A renormalized lower bound for the spin-½ Heisenberg J₁–J₂ chain with a field along z

Each site n ∈ ℤ has a spin Sₙ of length ½ (ħ = 1), and

H = Σₙ [Sₙ·Sₙ₊₁ + 0.5 Sₙ·Sₙ₊₂ − Sᶻₙ].

Bound the ground-state energy per site, e, by consistent marginals that a matrix-product tensor compresses.

Bounds are rounded outwards (lower ones down, upper ones up). Gaps come from the printed numbers.

Turning every second spin by π about z makes the summand −SˣₙSˣₙ₊₁ − SʸₙSʸₙ₊₁ + SᶻₙSᶻₙ₊₁ + 0.5 (SˣₙSˣₙ₊₂ + SʸₙSʸₙ₊₂ + SᶻₙSᶻₙ₊₂) − Sᶻₙ, and all below is in that frame. Take the matrix-product state with A(↑) = [[7, 4], [−4, 3]] and A(↓) = [[−5, 4], [−4, 2]]. On the entries 11, 12, 22 of a symmetric M, its transfer map M → ΣAMAᵀ is [[74, 16, 32], [−8, −21, 20], [32, −40, 13]], with leading eigenvalue 87.70. Contracting with the left and right fixed points [[0.701, −0.003], [−0.003, 0.299]] and [[0.701, 0.003], [0.003, 0.299]] (shown rounded) gives ⟨SˣₙSˣₙ₊₁⟩ = 0.12470, ⟨SʸₙSʸₙ₊₁⟩ = 0.13519, ⟨SᶻₙSᶻₙ₊₁⟩ = −0.10062, ⟨SˣₙSˣₙ₊₂⟩ = 0.03687, ⟨SʸₙSʸₙ₊₂⟩ = 0.06628, ⟨SᶻₙSᶻₙ₊₂⟩ = 0.03408 and ⟨Sᶻₙ⟩ = 0.12444, so e ≤ −0.4163. Bond dimension χ = 48 gives e ≤ −0.44668. The best product state found has −0.29861, which puts the correlation energy at about 0.14807. Gaps to −0.44668, in brackets below, are fractions of that.

Minimizing the energy over density matrices of a window whose left and right marginals agree gives e ≥ −0.542 on 3 sites (64%), −0.464 on 4 (12%), −0.461 on 5 (9.7%), −0.459 on 6 (8.3%), −0.4521 on 7 (3.7%) and −0.4512 on 8 (3.1%), the last in 14 s.

Beyond six sites, keep only ω = (1⊗W⊗1)ρ(1⊗W⊗1)ᵀ, of side 4χ², where W sends the inner spins to the product of their matrices: ↑↑ → [[33, 40], [−40, −7]], ↑↓ → [[−51, 36], [8, −10]], ↓↑ → [[−51, −8], [−36, −10]], ↓↓ → [[9, −12], [12, −12]], and so on. If R and L multiply in one more spin's matrix on the right and on the left, the next length's ω′ ⪰ 0 has tr_right ω′ = (1⊗R)ω(1⊗R)ᵀ and tr_left ω′ = (L⊗1)ω(L⊗1)ᵀ. The state is also averaged over the rotation by π about z, which the six-site ρ must respect. The true state meets all these conditions whatever the tensor, so each entry below is a lower bound on e. A column ends when it stalls, closes the gap or reaches a preset length.

sites | side of ρ | the tensor above | a χ = 3 tensor with energy −0.4415 | a χ = 4 tensor with energy −0.4435
8 | 256 | −0.4517 (3.4%), 0.1 s | −0.4514 (3.2%), 0.5 s | −0.4512 (3.1%), 3 s
12 | 4096 | −0.4509 (2.9%), 0.2 s | −0.4495 (1.9%), 1 s | −0.4490 (1.6%), 11 s
16 | 65536 | −0.4507 (2.7%), 0.3 s | −0.4488 (1.4%), 2 s | −0.4483 (1.1%), 22 s
24 | 2²⁴ | −0.4507 (2.7%), 0.6 s | −0.4484 (1.2%), 4 s | −0.44763 (0.64%), 39 s
32 | 2³² | not run | −0.4483 (1.1%), 7 s | not run

Compression leaves a gap of 0.00095 at best in this table, 4.8 times smaller than the 0.00452 of eight full sites. A random χ = 2 tensor gives −0.4518 (3.5%) on 12 sites. Altogether −0.44763 ≤ e ≤ −0.44668. The lower bound comes from the table's entry for 24 sites and χ = 4, and the upper from the state with χ = 48, by separate certificates that are not printed.

uncertified mean, in the turned frame | optimum on 24 sites, χ = 4 | a trial state of large χ
SˣₙSˣₙ₊₁ | 0.1131 | 0.1132
SʸₙSʸₙ₊₁ | 0.1131 | 0.1132
SᶻₙSᶻₙ₊₁ | −0.0915 | −0.0914
SˣₙSˣₙ₊₂ | 0.0240 | 0.0246
SʸₙSʸₙ₊₂ | 0.0243 | 0.0246
SᶻₙSᶻₙ₊₂ | −0.0077 | −0.0067
Sᶻₙ | 0.1502 | 0.1501